Barta's bound for the XXZ model on a triangulated polyhedron with 16 vertices

For 16 spins 1/2, H = Σ (−SᵢˣSⱼˣ − SᵢʸSⱼʸ + SᵢᶻSⱼᶻ) over 42 bonds: the path 1–2–…–16, 1–4, 1–5, 1–6, 2–4, 2–6, 3–6, 3–14, 3–15, 4–8, 4–14, 5–7, 5–8, 6–15, 7–9, 7–11, 7–15, 8–13, 8–14, 9–11, 9–13, 10–12, 10–13, 11–15, 11–16, 12–16, 13–16, 14–16. Bound the lowest energy E with total Sᶻ = 0, and the step from E to the lowest energy with Sᶻ = 1.

Bounds are rounded outwards (lower ones down, upper ones up) unless marked “about”. Errors and the step's range come from the printed bounds.

Every exchange element is −1/2, though the graph has odd loops, so E ≥ min Hψ/ψ for any ψ > 0 on the 12,870 configurations with 8 spins down. If a counts antiparallel bonds, ψ = 1 has Hψ/ψ = 10.5 − a. As a is at most 28 and averages 42×2×8×8/(16×15) = 112/5, −17.5 ≤ E ≤ −11.900.

Take ψ = tᵃ with t = 1.18. Exchanging an antiparallel bond's spins adds −½t^(the change in a) to the diagonal energy. The worst configuration at each a:
a | configurations | down spins of the worst | Hψ/ψ
28 | 114 | {1,3,6,8,9,11,12,14} | −3.5 − ½(12t⁻¹ + 16t⁻²) ≥ −14.331
27 | 480 | {3,4,5,6,9,11,12,13} | −3 − ½(3t + 4 + 8t⁻¹ + 9t⁻² + t⁻³ + 2t⁻⁴) ≥ −14.212
26 | 1028 | {1,3,4,7,9,11,12,14} | −2.5 − ½(4t + 8 + 8t⁻¹ + 6t⁻²) ≥ −14.405
25 | 1496 | {1,3,4,7,8,10,11,12} | −2 − ½(2t³ + 4t² + 6 + 6t⁻¹ + t⁻² + 6t⁻³) ≥ −14.156
24 | 1762 | {1,3,4,7,8,9,11,12} | −1.5 − ½(2t³ + 6t² + 2t + 4 + 6t⁻¹ + 2t⁻² + 2t⁻³) ≥ −14.370
23 | 1848 | {2,3,4,7,8,10,11,12} | −1 − ½(2t³ + 7t² + 4t + 4 + 4t⁻¹ + 2t⁻³) ≥ −14.180
22 | 1664 | {2,3,4,7,8,9,11,12} | −0.5 − ½(2t³ + 9t² + 8t + 2 + t⁻²) ≥ −14.488
21 | 1392 | {1,2,4,7,8,9,11,12} | −½(4t⁴ + 4t³ + 4t² + 2t + 2 + 4t⁻¹ + t⁻²) ≥ −14.183
20 | 1118 | {2,4,5,7,8,9,11,12} | 0.5 − ½(2t⁶ + 4t⁴ + 4t³ + 4t + 4 + 2t⁻²) ≥ −14.442
19 | 816 | {1,2,4,8,9,12,13,14} | 1 − ½(2t⁶ + 2t⁴ + 6t³ + 2t² + 4t + 2t⁻¹ + t⁻²) ≥ −13.527
18 | 588 | {1,3,4,8,9,10,13,14} | 1.5 − ½(2t⁶ + 4t⁵ + 2t⁴ + 4t³ + 3t² + 2t⁻¹ + t⁻²) ≥ −14.296
17 | 216 | {1,2,4,8,9,10,13,14} | 2 − ½(2t⁶ + 3t⁵ + 4t⁴ + 4t³ + t² + 3t) ≥ −13.762
16 | 188 | {2,3,4,8,9,10,13,14} | 2.5 − ½(2t⁶ + 8t⁵ + 4t⁴ + 2t²) ≥ −14.621
15 | 72 | {2…9} | 3 − ½(2t⁶ + 4t⁴ + 5t³ + t + 3) ≥ −9.775
14 | 56 | {1…6,10,12} | 3.5 − ½(4t⁶ + 4t⁵ + 2t³ + 4t²) ≥ −10.903
13 | 16 | {1…7,9} | 4 − ½(2t⁶ + t⁵ + t⁴ + 3t³ + 2t² + 2t + 1 + t⁻³) ≥ −6.655
12 | 8 | {1,2,4…9} | 4.5 − ½(6t⁶ + 6t³) ≥ −8.528
10 | 8 | {1…8} | 5.5 − ½(4t⁶ + 4t³ + 2t²) ≥ −4.578
So E ≥ −14.621. Raising t worsens the row a = 16, and lowering it a = 26. Numerically, those values of a hold 0.031% and 21% of the true state's weight.

For comparison, H is half the sum of the stars of 4, 5 and 6 bonds around every site, with the minima −(4 + 2)/4, −(5 + 2)/4 and −(6 + 2)/4, so E ≥ ½(−4×1.5 − 4×1.75 − 8×2) = −14.5.

The eigenvector certifies −13.40252 ≤ E ≤ −13.40251. Barta's and Rayleigh's bounds, each optimized, with parameters counted after symmetry and errors relative to that upper end:
  tᵃ (1 parameter): −14.422 (7.6%) and −13.288 (0.85%)
  a factor per bond (8 parameters, 0.1 s): −14.217 (6.1%) and −13.319 (0.62%)
  + pairs at distance 2 (18 parameters, 0.4 s): −13.891 (3.6%) and −13.3980 (0.034%)
  + all pairs (22 parameters, 0.1 s): −13.883 (3.6%) and −13.3983 (0.031%)
Rayleigh's best t is about 1.233, and at its unrounded value Barta's bound is about −18.5.

With 7 spins down, such functions give [−13.431, −13.0241]. So by them alone the step lies between −13.431 + 13.3983 = −0.0327 and −13.0241 + 13.883 = 0.8589, which doesn't even show its sign. That sector's eigenvector certifies [−13.02830, −13.02829], and the two eigenvectors narrow the difference to [0.37421, 0.37423].